The ground-state spin of Fe₇Ni₂ as a 9-site fragment of the face-centred cubic lattice

Sites 1, 2, 3, 4, 6, 7, 9 are Fe³⁺ (s = 5/2); sites 5, 8 are Ni²⁺ (s = 1). H = Σ J Sᵢ·Sⱼ over 10 bonds (model values, cm⁻¹):
J = 10 on 1–2, 1–4, 2–5, 3–5, 4–6, 5–9, 6–8, 7–8, 8–9
J = 8 on 5–8
Without diagonalizing, which total spin from 1/2 to 39/2 has the least energy E(S)? M is the total Sᶻ.

Bounds are rounded outwards (lower ones down, upper ones up) unless marked “about”. Differences and the percentage come from the printed bounds.

Lieb–Mattis fails on the loop 5–8–9–5, with its 3 antiferromagnetic bonds. A best collinear state turns 2, 3, 4, 8 down and frustrates 5–9, for an energy −345.5 + 2×25 = −295.5 and |M| = 5/2.

S(A) sums the spins on the sites A, and a ⊗ b → c gives the sizes of two spins and of their sum. In a coupled state Sᵢ acts as gᵢS(A) (projection theorem), with g = 1 at first. Joining A to B adds the energy K times the product S(A)·S(B), where K = Σ J gᵢgⱼ over the bonds between them:
  Align S(2,3) to 5: g = 1/2.
  Align S(7,9) to 5: g = 1/2.
  S(2,3) with S₅, 5 ⊗ 1 → 4: product (20 − 30 − 2)/2 = −6, K = 2×10×(1/2) = 10, energy −60; g scales by (30 − 6)/20 = 6/5 and −1/5.
  S(2,3,5) with S₄, 4 ⊗ 5/2 → 13/2: product (48.75 − 20 − 8.75)/2 = 10, K = 0, energy 0; g scales by (20 + 10)/48.75 = 8/13 and 5/13.
  S₁ with S(2,3,4,5), 5/2 ⊗ 13/2 → 4: product (20 − 8.75 − 48.75)/2 = −18.75, K = 10×(24/65) + 10×(5/13) = 98/13, energy −3675/26; g scales by (8.75 − 18.75)/20 = −1/2 and 3/2.
  S(1…5) with S₈, 4 ⊗ 1 → 5: product (30 − 20 − 2)/2 = 4, K = 8×(−12/65) = −96/65, energy −384/65; g scales by (20 + 4)/30 = 4/5 and 1/5.
  S(1…5,8) with S₆, 5 ⊗ 5/2 → 5/2: product (8.75 − 30 − 8.75)/2 = −15, K = 10×(6/13) + 10×(1/5) = 86/13, energy −1290/13; g scales by (30 − 15)/8.75 = 12/7 and −5/7.
  S(1…6,8) with S(7,9), 5/2 ⊗ 5 → 5/2: product (8.75 − 8.75 − 30)/2 = −15, K = 10×(−576/2275)×(1/2) + 2×10×(12/35)×(1/2) = 984/455, energy −2952/91.
So min E ≤ −60 − 3675/26 − 384/65 − 1290/13 − 2952/91 < −338.92, with S = 5/2. A matrix-product state certifies E(11/2) ≤ −366.96. Any sector with a lower bound above that is out.

Split H − 40M into solvable pieces, whose minima add up to a lower bound. M′ is a piece's own M:
  10 S₁·S₂ − 30M′ is least at 5/2 ⊗ 5/2 → 2: 10×(−5.75) − 30×2 = −117.5; likewise S₄·S₆
  10 S₁·S₄ − 10M′ is least at 5/2 ⊗ 5/2 → 0: 10×(−8.75) − 10×0 = −87.5
  4.5 S₂·S₅ is least at 5/2 ⊗ 1 → 3/2: 4.5×(−3.5) = −15.75; likewise S₆·S₈
  2 S₃·S₅ − 5M′ is least at 5/2 ⊗ 1 → 3/2: 2×(−3.5) − 5×(3/2) = −14.5; likewise S₇·S₈
  5 S₅·S(2,3) − 10M′ is least at 1 ⊗ 5 → 4: 5×(−6) − 10×4 = −70; likewise S₈·S(6,7)
  0.5 S₅·S(2,8) is least at 1 ⊗ 7/2 → 5/2: 0.5×(−4.5) = −2.25; likewise S₈·S(5,6)
  3 S₅·S(3,9) − 15M′ is least at 1 ⊗ 5 → 4: 3×(−6) − 15×4 = −78; likewise S₈·S(7,9)
  3.5 S(5,8,9)² − 10M′ is least at spin 1/2: 3.5×0.75 − 10×(1/2) = −2.375
Bonds in several pieces get their full J: 5 + 4.5 + 0.5 = 10 on 2–5; 5 + 3 + 2 = 10 on 3–5; 7 + 2×0.5 = 8 on 5–8; 7 + 3 = 10 on 5–9 (and bonds equivalent by symmetry). The pieces' fields total 30 + 10 = 40 on 1, 2, 4, 6; 15 + 10 + 5 = 30 on 3, 7; 15 + 2×10 + 5 = 40 on 5, 8; 2×15 + 10 = 40 on 9. The field missing on single spins costs at most 2×10×(5/2) = 50. Subtract the squares' s(s+1) terms, 44.625. The sum is −2×117.5 − 87.5 − 2×15.75 − 2×14.5 − 2×70 − 2×2.25 − 2×78 − 2.375 − 50 − 44.625 = −780.5, so at M = S, E(S) ≥ −780.5 + 40S. That reaches −366.96 at S ≈ 10.34, and excludes S ≥ 21/2.

A moment bound minimizes ⟨H⟩ requiring only ⟨O†O⟩ ≥ 0 for spin polynomials O of a given degree (at degree 3, scalars and vectors on connected sites), and that S² acts as S(S+1) in the moments used. Optimality adds two facts about a sector's lowest state: ⟨[H, Sᵢ·Sⱼ×Sₖ]⟩ = 0, and ⟨[O, [H, O]]⟩ ≥ 0 for O = Σ c Sᵢ·Sⱼ. Certified bounds on E(S) (costs are for S = 11/2), with a dash where one wasn't run:
S | multiplets | degree 1 (20 moments, <0.1 s) ≥ | degree 2 (366, 0.2 s) ≥ | + optimality (366, 0.5 s) ≥ | + degree 3 (1035, 1 s) ≥ | trial ≤
1/2 | 8714 | −455.62 | −353.29 | – | – | –
3/2 | 16,414 | −462.34 | −359.54 | – | – | –
5/2 | 22,266 | −467.42 | −364.23 | – | – | −338.92
7/2 | 25,761 | −471.21 | −367.07 | −366.48 | – | –
9/2 | 26,790 | −473.67 | −369.03 | −368.50 | −366.63 | −366.06
11/2 | 25,614 | −474.63 | −370.01 | −369.44 | −367.57 | −366.96
13/2 | 22,764 | −473.66 | −369.13 | −368.57 | −366.72 | −366.15
15/2 | 18,906 | −469.90 | −364.18 | – | – | –
17/2 | 14,706 | −461.85 | −352.87 | – | – | –
19/2 | 10,716 | −447.54 | −332.89 | – | – | –
The spins not listed are already excluded.

Degree 1 removes none; degree 2 removes S = 1/2, 3/2, 5/2, 15/2, 17/2 and 19/2; optimality removes S = 7/2; degree 3 removes S = 9/2 and 13/2. E(11/2) is enclosed to 0.61 cm⁻¹ (0.17% of 366.96). So the ground state has S = 11/2, and not the collinear 5/2. The lowest level of another spin lies between −366.72 + 366.96 = 0.24 and −366.15 + 367.57 = 1.42 cm⁻¹ higher. In H − hM, no higher spin crosses before h = 0.24 cm⁻¹, about 0.26 T at g = 2 (0.9337 cm⁻¹ per tesla).

Uncertified mean ⟨Sᶻᵢ⟩ at M = S = 11/2 in the last relaxation (trial state in brackets): −0.20 (−0.19) on {1,4}, 0.56 (0.56) on {2,6}, 1.78 (1.77) on {3,7}, −0.59 (−0.58) on {5,8}, 2.40 (2.40) on {9}. Over all sites they add up to M, apart from rounding.